A wire network of seven cells at flux 1/3 per square

· 1 1 ·
2 1 3 ·
4 5 6 7

Equal digits mark the unit squares of one cell, and thin wires follow the cells' outlines. With f = 1/3 flux quanta per square, bound the lowest eigenvalue λ of (−i d/ds − a)², where a is the vector potential along a wire and junctions are Kirchhoff. In a superconductor, λ sets the Little–Parks shift of Tc.

Bounds are rounded outwards (lower ones down, upper ones up). Percentages come from the printed bounds.

From the picture's lower left corner, the junctions are at A(1, 2), B(3, 2), C(0, 1), D(1, 1), E(2, 1), F(3, 1), G(1, 0), H(2, 0), I(3, 0). A ring of length P whose flux is δ from an integer costs at least (2πδ/P)². Share out each wire's kinetic energy among rings:

cells enclosed | wires | P | flux | level | share | share×level ≥
2 | AC AD CD | 4 | 1/3 | π²/36 | 1/4 | 0.0685
3 | BE BF EF | 4 | 1/3 | π²/36 | 1/4 | 0.0685
4 | CD CG DG | 4 | 1/3 | π²/36 | 1/4 | 0.0685
5 | DE DG EH GH | 4 | 1/3 | π²/36 | 1/4 | 0.0685
6 | EF EH FI HI | 4 | 1/3 | π²/36 | 1/4 | 0.0685
7 | FI FI′ | 4 | 1/3 | π²/36 | 1/4 | 0.0685
1, 2 | AB AC BE CD DE | 10 | 4/3 | π²/225 | 1/4 | 0.0109
1, 3 | AB AD BF DE EF | 8 | 4/3 | π²/144 | 1/2 | 0.0342
1, 5 | AB AD BE DG EH GH | 10 | 4/3 | π²/225 | 1/4 | 0.0109

No wire's shares may exceed 1 in all, and each wire collects share×level from every ring through it. The phase θ is for later.

wire | cells beside it | ℓ | θ = 2πf∫x dy | share used | cost per probability
AB | 1 | 4 | −4π/3 | 1 | 0.0109 + 0.0342 + 0.0109 = 0.0560
AC | 2 | 2 | 0 | 1/2 | 0.0685 + 0.0109 = 0.0794
AD | 1, 2 | 1 | −2π/3 | 1 | 0.0685 + 0.0342 + 0.0109 = 0.1136
BE | 1, 3 | 2 | −4π/3 | 3/4 | 0.0685 + 0.0109 + 0.0109 = 0.0903
BF | 3 | 1 | −2π | 3/4 | 0.0685 + 0.0342 = 0.1027
CD | 2, 4 | 1 | 0 | 3/4 | 0.0685 + 0.0685 + 0.0109 = 0.1479
CG | 4 | 2 | 0 | 1/4 | 0.0685
DE | 1, 5 | 1 | 0 | 1 | 0.0685 + 0.0109 + 0.0342 = 0.1136
DG | 4, 5 | 1 | −2π/3 | 3/4 | 0.0685 + 0.0685 + 0.0109 = 0.1479
EF | 3, 6 | 1 | 0 | 1 | 0.0685 + 0.0685 + 0.0342 = 0.1712
EH | 5, 6 | 1 | −4π/3 | 3/4 | 0.0685 + 0.0685 + 0.0109 = 0.1479
FI | 6, 7 | 1 | −2π | 1/2 | 0.0685 + 0.0685 = 0.1370
FI′ | 7 | 3 | −8π/3 | 1/4 | 0.0685
GH | 5 | 1 | 0 | 1/2 | 0.0685 + 0.0109 = 0.0794
HI | 6 | 1 | 0 | 1/4 | 0.0685

The cheapest wire bounds the whole, so λ ≥ 0.0560, set by AB. From above, London's trial state has constant modulus. If its phase winds (1, 0, 0, 0, 0, 1, 0) times around the cells, its loop currents 2πj obey Kirchhoff's equations, with lengths as resistances and winding − flux as the source:

8j₁ − j₂ − 2j₃ − j₅ = 1 − 1
−j₁ + 4j₂ − j₄ = −1/3
−2j₁ + 4j₃ − j₆ = −1/3
−j₂ + 4j₄ − j₅ = −1/3
−j₁ − j₄ + 4j₅ − j₆ = −1/3
−j₃ − j₅ + 4j₆ − j₇ = 1 − 1/3
−j₆ + 4j₇ = −1/3

Thus j ≈ (−0.0500, −0.1315, −0.0819, −0.1425, −0.1050, 0.1057, −0.0569), and Σj×(right side) ≈ 0.2431. Times 4π², over the total length 23, this gives λ ≤ 0.4173. The windings (1, 0, 0, 1, 0, 1, 0) give the next-lowest value, 0.4284.

Solving on each wire gives an exact count. The levels below k² number Σ⌊kℓ/π⌋ plus the negative pivots of the Hermitian matrix with diagonal Σ cot kℓ and off-diagonals −Σexp(iθ)/sin kℓ.

Here every kℓ is below π, so only the pivots count.

k | pivots, A to I | count
0.4723 | 2.35, 1.88, 2.59, 3.82, 3.52, 1.52, 2.94, 2.51, 0.018 | 0
0.4724 | 2.35, 1.88, 2.59, 3.81, 3.52, 1.51, 2.93, 2.50, −0.020 | 1

The count gives 0.223067 ≤ λ ≤ 0.223162. The rings reach 25% of that upper bound, and London's exceeds it by 87%.

The three methods at this and other fields:

flux f | rings' bound, best shares | λ | London's bound | windings
1/20 | 0.0142 | 0.0261 to 0.0262 | 0.0267 | (0, 0, 0, 0, 0, 0, 0)
1/10 | 0.0497 | 0.0921 to 0.0922 | 0.107 | (0, 0, 0, 0, 0, 0, 0)
1/5 | 0.0788 | 0.157 to 0.158 | 0.188 | (1, 0, 0, 0, 0, 0, 0)
3/10 | 0.0894 | 0.207 to 0.208 | 0.365 | (1, 0, 0, 0, 0, 1, 0)
1/3 | 0.0603 | 0.223067 to 0.223162 | 0.418 | (1, 0, 0, 0, 0, 1, 0)
2/5 | 0.0858 | 0.248 to 0.249 | 0.470 | (1, 0, 0, 1, 0, 1, 0)
1/2 | 0.137 | 0.248 to 0.249 | 0.472 | (2, 0, 0, 1, 0, 1, 0)